When does the finite-range well r(1 − r³)² first bind in four dimensions, ℓ = 0? Pointwise and averaged bounds

Take H = −∇² − g v(r) (ħ = 1, mass ½) in the continuum in four dimensions, with v(r) = r(1 − r³)² for r < 1 and v = 0 beyond. Bound states with ℓ = 0 appear at g = g₁, g₂, …. Write the radial function at zero energy as f, and bound g₁ by iterating from f₀ = 1. Compare the start 1 − r⁴/3, and the case of ℓ = 1.

Bounds are rounded outwards (lower ones down, upper ones up), and Temple's parameter ρ is rounded down. Errors and gaps come from the printed numbers.

Let h = Gf be the bounded solution of −h″ − 3h′/r = v f on r ≤ 1 with h′(1) = −2h(1), which joins on to the radial function 1/r² outside. G has a positive kernel and eigenvalues 1/gⱼ, so g₁ lies between the extremes of f/Gf for any positive f (Collatz–Wielandt). Put fₙ₊₁ = Gfₙ.

v f₀ = r − 2r⁴ + r⁷
f₁ = 1/18 − r³/15 + r⁶/24 − r⁹/99
f₀/f₁ has its minimum 1/(1/18) = 18 at r = 0, and has its maximum 1/(9/440) = 440/9 ≈ 48.889 at r = 1. Indeed f₀ − 18f₁ = r³(264 − 165r³ + 40r⁶)/220 ≥ 0.
v f₁ = r/18 − 8r⁴/45 + 83r⁷/360 − 317r¹⁰/1980 + 49r¹³/792 − r¹⁶/99
f₂ = 337/142560 − r³/270 + r⁶/270 − 83r⁹/35640 + 317r¹²/332640 − 49r¹⁵/201960 + r¹⁸/35640
f₁/f₂ has its minimum (1/18)/(337/142560) = 7920/337 ≈ 23.501 at r = 0, and has its maximum (9/440)/(81/104720) = 238/9 ≈ 26.444 at r = 1. Then f₃ and f₄ are found in the same way, but not written out.

G is symmetric, so aᵢ₊ⱼ = ∫₀¹ r³ v fᵢ fⱼ dr depends only on i + j, and each aₖ/aₖ₊₁ is a Rayleigh quotient above g₁.
a₀ = 1/5 − 1/4 + 1/11 = 9/220 ≈ 0.04090909
a₁ = 1/90 − 1/45 + 83/3960 − 317/27720 + 49/13464 − 1/1980 = 81/52360 ≈ 0.001546982, a₀/a₁ = 238/9 ≈ 26.44444
a₂ ≈ 0.000061108855, a₁/a₂ = 7630480/301419 ≈ 25.31519
a₃ ≈ 2.4286314×10⁻⁶, a₂/a₃ = 10181264/404631 ≈ 25.16185
a₄ ≈ 9.6614395×10⁻⁸, a₃/a₄ ≈ 25.13737

Temple's inequality needs a number ρ ≤ g₂. Here Tr G = ∫₀¹ r v dr/2 = 1/18 ≈ 0.055556, so g₁ ≤ a₁/a₂ ≤ 25.32 gives g₂ ≥ 1/(1/18 − 1/25.32) ≥ 62.2. With ρ = 62.2, g₁ ≥ (ρaₖ₊₁ − aₖ)/(ρaₖ₊₂ − aₖ₊₁) if the numerator is positive, and k = 0 gives about 0.0553132/0.00225399. The row for fₙ gives the extremes of fₙ₋₁/fₙ, and then Temple's lower and Rayleigh's upper bound from the unrounded moments up to a₂ₙ, each pair with its relative gap.

iterate | least ratio | greatest | gap/g₁ | Temple | Rayleigh | gap/g₁
f₁ | 18.0 | 48.9 | 123% | 24.54 | 25.32 | 3.1%
f₂ | 23.5 | 26.5 | 12% | 25.120 | 25.1374 | 0.069%
f₃ | 24.80 | 25.32 | 2.1% | 25.13208 | 25.13257 | 0.0019%
f₄ | 25.072 | 25.162 | 0.36% | 25.1324089 | 25.1324230 | 0.000056%

A validated node count gives 25.13241863 < g₁ < 25.13241864, and g₂ ≈ 146.0. Measured from the middle of that interval, the last step divided the least ratio's error by 5.5 and Rayleigh's by 35. Knowing g₂ ≥ 145 would raise Temple's bound at f₂ to 25.13223, and cut its error from 0.049% to 0.00075%.

Starting instead from f₀ = 1 − r⁴/3:
v f₀ = r − 2r⁴ − r⁵/3 + r⁷ + 2r⁸/3 − r¹¹/3
f₁ = 214/4095 − r³/15 + r⁶/24 + r⁷/189 − r⁹/99 − r¹⁰/180 + r¹³/585
f₀/f₁ has its minimum 1/(214/4095) = 4095/214 ≈ 19.136 at r = 0, and has its maximum (2/3)/(221/11880) = 7920/221 ≈ 35.837 at r = 1. Indeed f₀ − (4095/214)f₁ = r³(72072 − 18832r − 45045r³ − 5720r⁴ + 10920r⁶ + 6006r⁷ − 1848r¹⁰)/56496 ≥ 0.
v f₁ = 214r/4095 − 701r⁴/4095 + 1489r⁷/6552 + r⁸/189 − 317r¹⁰/1980 − 61r¹¹/3780 + 49r¹³/792 + 89r¹⁴/4914 − r¹⁶/99 − 7r¹⁷/780 + r²⁰/585
f₂ = 154463/70424640 − 214r³/61425 + 701r⁶/196560 − 1489r⁹/648648 − r¹⁰/22680 + 317r¹²/332640 + 61r¹³/737100 − 49r¹⁵/201960 − 89r¹⁶/1415232 + r¹⁸/35640 + r¹⁹/44460 − r²²/308880
f₁/f₂ has its minimum (214/4095)/(154463/70424640) = 25762176/1081241 ≈ 23.826 at r = 0, and has its maximum (221/11880)/(90799/127234800) = 2366910/90799 ≈ 26.068 at r = 1.
a₀ = 1/5 − 1/4 − 2/27 + 1/11 + 1/9 + 1/117 − 2/45 − 1/72 + 1/171 = 99791/2934360 ≈ 0.03400776
a₁ ≈ 0.001317538, a₀/a₁ ≈ 25.81159
a₂ ≈ 0.00005220913, a₁/a₂ ≈ 25.23578
So a₁/a₂ gives g₁ ≤ 25.24, an error of 0.43% instead of 0.75%, and f₁/f₂ lies between 23.8 and 26.07, a gap of 9.0% instead of 12%.

For ℓ = 1, the radial function is r f, −h″ − 5h′/r = v f with h′(1) = −4h(1), and aᵢ₊ⱼ = ∫₀¹ r⁵ v fᵢ fⱼ dr. From f₀ = 1:
v f₀ = r − 2r⁴ + r⁷
f₁ = 1/36 − r³/21 + r⁶/30 − r⁹/117
f₀/f₁ has its minimum 1/(1/36) = 36 at r = 0, and has its maximum 1/(9/1820) = 1820/9 ≈ 202.22 at r = 1. Indeed f₀ − 36f₁ = 2r³(390 − 273r³ + 70r⁶)/455 ≥ 0.
v f₁ = r/36 − 13r⁴/126 + 197r⁷/1260 − 503r¹⁰/4095 + 59r¹³/1170 − r¹⁶/117
f₂ = 769/1474200 − r³/756 + 13r⁶/7560 − 197r⁹/147420 + 503r¹²/786240 − 59r¹⁵/333450 + r¹⁸/46332
f₁/f₂ has its minimum (1/36)/(769/1474200) = 40950/769 ≈ 53.251 at r = 0, and has its maximum (9/1820)/(81/1217216) = 3344/45 ≈ 74.311 at r = 1.
a₀ = 1/7 − 1/5 + 1/13 = 9/455 ≈ 0.01978022
a₁ = 1/252 − 13/1260 + 197/16380 − 503/65520 + 59/22230 − 1/2574 = 81/304304 ≈ 0.0002661812, a₀/a₁ = 3344/45 ≈ 74.31111
a₂ ≈ 4.019836×10⁻⁶, a₁/a₂ = 3526250/53253 ≈ 66.21693
a₃ ≈ 6.225690×10⁻⁸, a₂/a₃ = 208420408/3227895 ≈ 64.56852
a₄ ≈ 9.704766×10⁻¹⁰, a₃/a₄ ≈ 64.15085
Tr G² = 89/327600 ≈ 0.00027167 and g₁ ≤ a₁/a₂ ≤ 66.22 allow ρ = 151. Temple's quotient at f₂ is about (5.38096×10⁻⁶)/(8.42851×10⁻⁸), so the moments give 63.84 ≤ g₁ ≤ 64.16, while f₁/f₂ lies between 53.2 and 74.4. These gaps are 0.50% and 33% of the node count's g₁ ≈ 63.99.